Delsarte–Yudin bounds for 40 particles on the sphere S⁴ with the soft-core repulsion 1/(1 + (r/1.2)³)

N = 40 classical particles lie on the unit sphere in ℝ⁵, and r is the chord between two. The energy E sums 1/(1 + (r/1.2)³) over all 780 pairs, and E₀ is its minimum. Particles may coincide.

Bounds, including those on the energy's second difference in N, are rounded outwards (lower ones down, upper ones up). Gaps and the slack on the trial come from the printed bounds.

Write 1/(1 + (r/1.2)³) as f(t), with t = x·y = 1 − r²/2. The zonal polynomials of S⁴ are P₁ = t, P₂ = (5t² − 1)/4, P₃ = (7t³ − 3t)/4, P₄ = (21t⁴ − 14t² + 1)/8, P₅ = (33t⁵ − 30t³ + 5t)/8, … By the addition theorem, each structure factor S_k = 1 + (1/20) Σ_pairs P_k(t) is a sum of squares. For h = Σ c_k P_k,
E = 800 c₀ − 20 h(1) + Σ_pairs (f − h) + 20 Σ_(k≥1) c_k S_k,
so E₀ ≥ 800 c₀ − 20 h(1) if h ≤ f and c₁, c₂, … ≥ 0. Numerically f = 0.429 + 0.398 P₁ + 0.195 P₂ + 0.0466 P₃ − 0.0131 P₄ − 0.0226 P₅ − 0.0158 P₆ + … The negative P₄ term rules out h = f.

Linear programs find h, and interval arithmetic proves h ≤ f. The dual optimum (uncertified) gives a particle w partners at each contact point t, and its first negative S_k shows the least degree worth trying next.
degree | t (w) with w ≥ 0.01 | f(t) | lower bound | next S_k ≤ −0.002 (k ≤ 20) | seconds
1 | −0.026 (39) | 0.37 | 288.8 | S₂ = −8.7 | 0.04
2 | −1 (6.2), 0.158 (32.8) | 0.178, 0.442 | 311.76 | S₃ = −8.8 | 0.06
3 | −1 (4), 0 (32), 1 (3) | 0.178, 0.379, 1 | 316.927016 | – | 0.05

The best of 300 descents puts the particles on 10 sites, to within r = 0.02: 10 sites holding 4. Pairs of sites lie at t = −1 (×5), 0 (×40). Its S_k start 0, 0, 0, 12, 0, 5.5. Its verified energy gives 316.927016 ≤ E₀ ≤ 316.927017. Random positions average 334.25, so the correlation energy (the amount that the upper bound saves) is 17.32. Relative to the correlation energy, the gap is 162% at degree 1, 30% at 2 and under 0.0001% at 3.

A short certificate is exactly
h = 0.4211585 + 0.378009 P₁ + 0.167657 P₂ + 0.033175 P₃,
with h ≤ f proved on 32 subintervals. It has h(1) = 0.9999995 against f(1) = 1, so E₀ ≥ 316.926810. Its slack on the trial is 0.000207. From unrounded values, the S_k supply under 0.1% of that. The table shares out the rest, assigning the trial's pairs to the nearest local minimum of f − h.
t | P₁, P₂, P₃ | f | h | pairs | share of slack
−1 | −1, 1, −1 | 0.1776316 | 0.1776315 | 80 | 3.1%
1×10⁻⁵ | 1×10⁻⁵, −0.25, −7×10⁻⁶ | 0.3792480 | 0.3792478 | 640 | 82.4%
1 | 1, 1, 1 | 1.0000000 | 0.9999995 | 60 | 14.5%

The same h gives E₀ ≥ 0.21057925N² − 0.49999975N for every N.
N | lower | trial's sites × occupancy | upper
38 | 285.076 | 8×4 + 2×3 | 285.303
39 | 300.791 | 6×4 + 5×3 | 301.095
40 | 316.926810 | 10×4 | 316.927017
41 | 333.483 | 1×5 + 9×4 | 333.628
42 | 350.461 | 2×5 + 8×4 | 350.705
With the best bounds for 40, this puts E₀(41) − 2E₀(40) + E₀(39) between 0.41 and 0.87.

Must particles come close? If all pairs have r ≥ r₀, h ≤ f is only needed there, and degree 20 gives E ≥ 316.9381 for r₀ = 0.02. That exceeds the upper bound, so every ground state has a pair with r < 0.02.